Blume–Capel model on the compressed body-centred tetragonal lattice, with J₁, J₂, J₃, J₄ and D

The infinite compressed body-centred tetragonal lattice consists of the integer points (x, y, z) with all three coordinates even or all odd, with metric R² = 2x² + 2y² + z². Each site has a spin S = 0 or ±1, and H = Σ J SᵢSⱼ + Σ D Sᵢ², counting each pair once, with couplings labelled by symmetry class.

class | R² | example | pairs per site
1 | 4 | (0,0,0) to (0,0,2) | 1
2 | 5 | (0,0,0) to (1,1,1) | 4
3 | 8 | (0,0,0) to (2,0,0) | 2
4 | 12 | (0,0,0) to (2,0,2) | 4

Bound the ground-state energy per site, E₀, for (J₁, J₂, J₃, J₄, D) = (12, −6, −1, 1, 15), (20, −17, 11, 6, −7), (20, 14, 7, 4, 1) and (−4, 2, 2, 1, 3).

With spatial averages Q = ⟨S²⟩ and C = ⟨SᵢSⱼ⟩, the energy per site is E = J₁C₁ + 4J₂C₂ + 2J₃C₃ + 4J₄C₄ + DQ. An inequality that holds in every state of a small cluster can be averaged over all the cluster's symmetry images. That makes it a linear constraint on these moments in any configuration, periodic or not. Below, a, b, c, … are the values on a cluster's sites, in order, and brackets give the classes of their pairs. Each step adds a constraint that the last optimum violates, and minimizes E again. The steps were picked from a wider search, with the final certificate known.

For (12, −6, −1, 1, 15), E = 15Q + 12C₁ − 24C₂ − 2C₃ + 4C₄. Term by term, E ≥ −42 at the moments (Q, C₁, C₂, C₃, C₄) = (0, −1, 1, 1, −1).
On the pair a (0,0,0), b (1,1,1) [in class 2], the integer N = b−a has ⟨N⟩ = 0 and ⟨N²⟩ = 2Q − 2C₂, so N(N−1) ≥ 0 gives L₁ = Q − C₂ ≥ 0. It was −1 at the last optimum; now linear programming gives E ≥ −27 at (1, −1, 1, 1, −1).
On the triangle a (0,0,0), b (1,1,1), c (0,0,2) [ac in class 1; ab, bc in 2], (a−2b+c)(a−2b+c−1) ≥ 0 gives L₂ = 3Q + C₁ − 4C₂ ≥ 0. It was −2; now E ≥ −15 at (1, −1, 1/2, 1, −1).
On the sites of L₂, a² + c² − ab + 2ac − bc ≥ 0 in all 3³ states, so L₃ = Q + C₁ − C₂ ≥ 0. It was −1/2; now E ≥ −11 at (1, −1/3, 2/3, 1, −1).
On (0,0,0), (1,1,1), (2,0,2) [ab, bc in 2; ac in 4], a² + 2b² + c² − 3ab + 2ac − 3bc ≥ 0 in all 3³ states, so L₄ = 2Q − 3C₂ + C₄ ≥ 0. It was −1; now E ≥ −7 at (1, −2/3, 1/3, 1, −1).
On the sites of L₂, −ab + ac − bc ≥ −1 in all 3³ states, so L₅ = 1 + C₁ − 2C₂ ≥ 0. It was −1/3; now E ≥ −6 at (4/5, −3/5, 1/5, 1, −1).
On (0,0,0), (2,0,0) [in class 3], (a−b)(a−b−1) ≥ 0 gives L₆ = Q − C₃ ≥ 0. It was −1/5; now E ≥ −28/5 at (4/5, −3/5, 1/5, 4/5, −1).
On (0,0,0), (2,0,2) [in class 4], a² + b² + 2ab ≥ 0 in all 3² states, so L₇ = Q + C₄ ≥ 0. It was −1/5; now E ≥ −21/4 at (3/4, −1/2, 1/4, 3/4, −3/4).
On the sites of L₄, a² + c² − ab + 2ac − bc ≥ 0 in all 3³ states, so L₈ = Q − C₂ + C₄ ≥ 0. It was −1/4; now E ≥ −14/3 at (2/3, −1/3, 1/3, 2/3, −1/3).
The certificate is E + 14/3 = (22/3)L₃ + (5/3)L₄ + (14/3)L₅ + 2L₆ + (7/3)L₈, in which no term is negative. From above, a search of periodic cells suggests S = −1 where z ≡ 0, 1 mod 6; S = +1 for 3, 4; otherwise S = 0 (6-site cell). Per cell SᵢSⱼ sums to −2 over 6, 8 over 24, 8 over 12 and −8 over 24 pairs, which matches the optimum, so E₀ = −14/3.
Relative to the ordering energy (a uniformly random configuration’s energy minus this one’s), 10 + 14/3 = 44/3, the gap went 255%, 152%, 70%, 43%, 16%, 9.1%, 6.4%, 4.0%, 0, and dropping one constraint reopens it to 30% (L₃), 2.3% (L₄), 16% (L₅), 4.5% (L₆) or 4.0% (L₈). As C₃ = 2/3 + (2/3)L₃ + (1/3)L₄ − (2/3)L₅ − L₆ − (1/3)L₈, any configuration within ε of E₀ has 2/3 − (1/2)ε ≤ C₃ ≤ 2/3 + (1/5)ε.

For (20, −17, 11, 6, −7), E = −7Q + 20C₁ − 68C₂ + 22C₃ + 24C₄. With L₁ to L₈, E ≥ −75 at (1, 0, 1/2, −1, −1/2).
On the sites of L₄, −ab + ac − bc ≥ −1 in all 3³ states, so L₉ = 1 − 2C₂ + C₄ ≥ 0. It was −1/2; now E ≥ −73 at (1, −1, 0, −1, −1).
On (0,0,0), (2,0,0), (0,0,2) [ac in 1; ab in 3; bc in 4], ab + ac + bc ≥ −1 in all 3³ states, so L₁₀ = 1 + C₁ + C₃ + C₄ ≥ 0. It was −2; now E ≥ −63 at (1, 0, 1/2, −1, 0).
On (0,0,0), (2,0,0), (1,1,1) [ac, bc in 2; ab in 3], ab − ac − bc ≥ −1 in all 3³ states, so L₁₁ = 1 − 2C₂ + C₃ ≥ 0. It was −1; now E ≥ −155/3 at (1, −1/3, 1/3, −1/3, −1/3).
On a (0,0,0), b (2,0,0), c (1,−1,1), d (1,1,1), e (0,0,2) [ae in 1; ac, ad, bc, bd, ce, de in 2; ab, cd in 3; be in 4], N = a+b−2c−2d+2e has ⟨N⟩ = 0 and ⟨N²⟩ = 14Q + 4C₁ − 32C₂ + 10C₃ + 4C₄, so N(N−1) ≥ 0 gives L₁₂ = 7Q + 2C₁ − 16C₂ + 5C₃ + 2C₄ ≥ 0. It was −4/3; now E ≥ −339/7 at (1, −3/7, 2/7, −1/7, −3/7).
On a (0,0,0), b (2,0,0), c (1,1,1), d (0,0,2), e (2,0,2), add these lines, whose means follow the arrows:
  ad + be → 2C₁
  −(ac + bc + cd + ce) → −4C₂
  ab + de → 2C₃
  ae + bd → 2C₄
Over 3⁵ states the least sum is −2, so L₁₃ = 1 + C₁ − 2C₂ + C₃ + C₄ ≥ 0. It was −4/7; now E ≥ −119/3 at (1, −1/9, 4/9, 1/9, −1/9).
On a (0,0,0), b (2,0,0), c (1,−1,1), d (1,1,1), e (0,0,2), add:
  ae → C₁
  −(ac + ad + bc + bd + ce + de) → −6C₂
  ab + cd → 2C₃
  be → C₄
Over 3⁵ states the least sum is −2, so L₁₄ = 2 + C₁ − 6C₂ + 2C₃ + C₄ ≥ 0. It was −2/3; now E ≥ −37 at (1, −1/3, 1/3, 1/3, −1/3).
The certificate is E + 37 = 2L₅ + 6L₉ + 14L₁₃ + 4L₁₄ + 7(1 − Q). Take S = −1 where x + y − 2z ≡ 0, 2, 4 mod 12; otherwise S = +1 (6-site cell). Per cell SᵢSⱼ sums to −2 over 6, 8 over 24, 4 over 12 and −8 over 24 pairs, which matches the optimum, so E₀ = −37.
Relative to the ordering energy, −14/3 + 37 = 97/3, the gap went 118%, 111%, 80%, 45%, 35%, 8.2%, 0, and dropping one constraint reopens it to 2.5% (L₅), 7.4% (L₉), 17% (L₁₃) or 8.2% (L₁₄). For general couplings the multipliers are (2J₁ − 2J₂ − 4J₃ − 4J₄)/3 on L₅, (8J₄ − J₁ − 2J₂ − 4J₃)/3 on L₉, (2J₁ + 4J₂ + 2J₃ + 8J₄)/3 on L₁₃, (2J₃ − J₁ − 2J₂ − 4J₄)/3 on L₁₄ and −D on (1 − Q). Varying J₃ alone, the proof holds for 5 ≤ J₃ ≤ 25/2. Below 5 the structure is beaten by S = −1 where z ≡ 0, 1 mod 4; otherwise S = +1 (4-site cell), with moments (1, −1, 0, 1, −1). Above 25/2 it is beaten by S = −1 where x − y ≡ 0 mod 4; otherwise S = +1 (2-site cell), with moments (1, 1, 0, −1, −1).

For (20, 14, 7, 4, 1), E = Q + 20C₁ + 56C₂ + 14C₃ + 16C₄. With L₁ to L₁₄, E ≥ −77 at (1, −1, −1, 1, −1).
On the sites of L₂, ab + ac + bc ≥ −1 in all 3³ states, so L₁₅ = 1 + C₁ + 2C₂ ≥ 0. It was −2; now E ≥ −65 at (1, 1, −1, −1, −1).
On the sites of L₄, ab + ac + bc ≥ −1 in all 3³ states, so L₁₆ = 1 + 2C₂ + C₄ ≥ 0. It was −2; now E ≥ −42 at (0, 0, −1/2, −1, 0).
On the sites of L₁₁, ab + ac + bc ≥ −1 in all 3³ states, so L₁₇ = 1 + 2C₂ + C₃ ≥ 0. It was −1; now E ≥ −35 at (1/3, −1/3, −1/3, −1/3, −1/3).
On the sites of L₂, a² + c² + ab + 2ac + bc ≥ 0 in all 3³ states, so L₁₈ = Q + C₁ + C₂ ≥ 0. It was −1/3; now E ≥ −104/3 at (2/3, −1/3, −1/3, −1/3, −1/3).
On the sites of L₁₃, add:
  ad + be → 2C₁
  ac + bc + cd + ce → 4C₂
  ab + de → 2C₃
  ae + bd → 2C₄
Over 3⁵ states the least sum is −2, so L₁₉ = 1 + C₁ + 2C₂ + C₃ + C₄ ≥ 0. It was −2/3; now E ≥ −55/2 at (1/2, 0, −1/2, 0, 0).
On the octahedron a (0,0,0), b (2,0,0), c (1,−1,1), d (1,1,1), e (0,0,2), f (2,0,2), add:
  2(a² + b² + e² + f²) + c² + d² → 10Q
  4(ae + bf) → 8C₁
  3(ac + ad + bc + bd + ce + cf + de + df) → 24C₂
  4(ab + ef) + 2cd → 10C₃
  4(af + be) → 8C₄
Over 3⁶ states the least sum is 0, so L₂₀ = 5Q + 4C₁ + 12C₂ + 5C₃ + 4C₄ ≥ 0. It was −7/2; now E ≥ −25 at (1, −1/3, −1/3, 1/3, −1/3).
The certificate is E + 25 = 8L₁₅ + 4L₁₆ + 4L₁₉ + 2L₂₀ + 9(1 − Q). Take S = −1 where 3x + 3y + 2z ≡ 0, 2, 8 mod 12; otherwise S = +1 (6-site cell). Per cell SᵢSⱼ sums to −2 over 6, −8 over 24, 4 over 12 and −8 over 24 pairs, which matches the optimum, so E₀ = −25.
Relative to the ordering energy, 2/3 + 25 = 77/3, the gap went 203%, 156%, 66%, 39%, 38%, 9.7%, 0, and dropping one constraint reopens it to 19% (L₁₅), 16% (L₁₆), 3.9% (L₁₉) or 9.7% (L₂₀). The simpler choice of S = −1 where z ≡ 0, 1 mod 4; otherwise S = +1 (4-site cell) has moments (1, −1, 0, 1, −1), so the certificate's nonzero term is L₂₀ = 2, and it lies 2·2 = 4 above the lower bound.

For (−4, 2, 2, 1, 3), E = 3Q − 4C₁ + 8C₂ + 4C₃ + 4C₄. With L₁ to L₂₀, E ≥ −9 at (1, 1, 0, −1, −1).
The certificate is E + 9 = 3L₇ + L₁₆ + 3L₁₇ + 4(1 − C₁) + (1 + C₃). Take S = −1 where x − y ≡ 0 mod 4; otherwise S = +1 (2-site cell). Per cell SᵢSⱼ sums to 2 over 2, 0 over 8, −4 over 4 and −8 over 8 pairs, which matches the optimum, so E₀ = −9.
For general couplings the multipliers are D on L₇, 4J₄ − D on L₁₆, 2J₂ − 4J₄ + D on L₁₇, −J₁ on (1 − C₁) and 2J₃ + 4J₄ − 2J₂ − D on (1 + C₃). Varying J₃ alone, the proof holds for J₃ ≥ 3/2.

The searches whose results were kept took 0.8 s.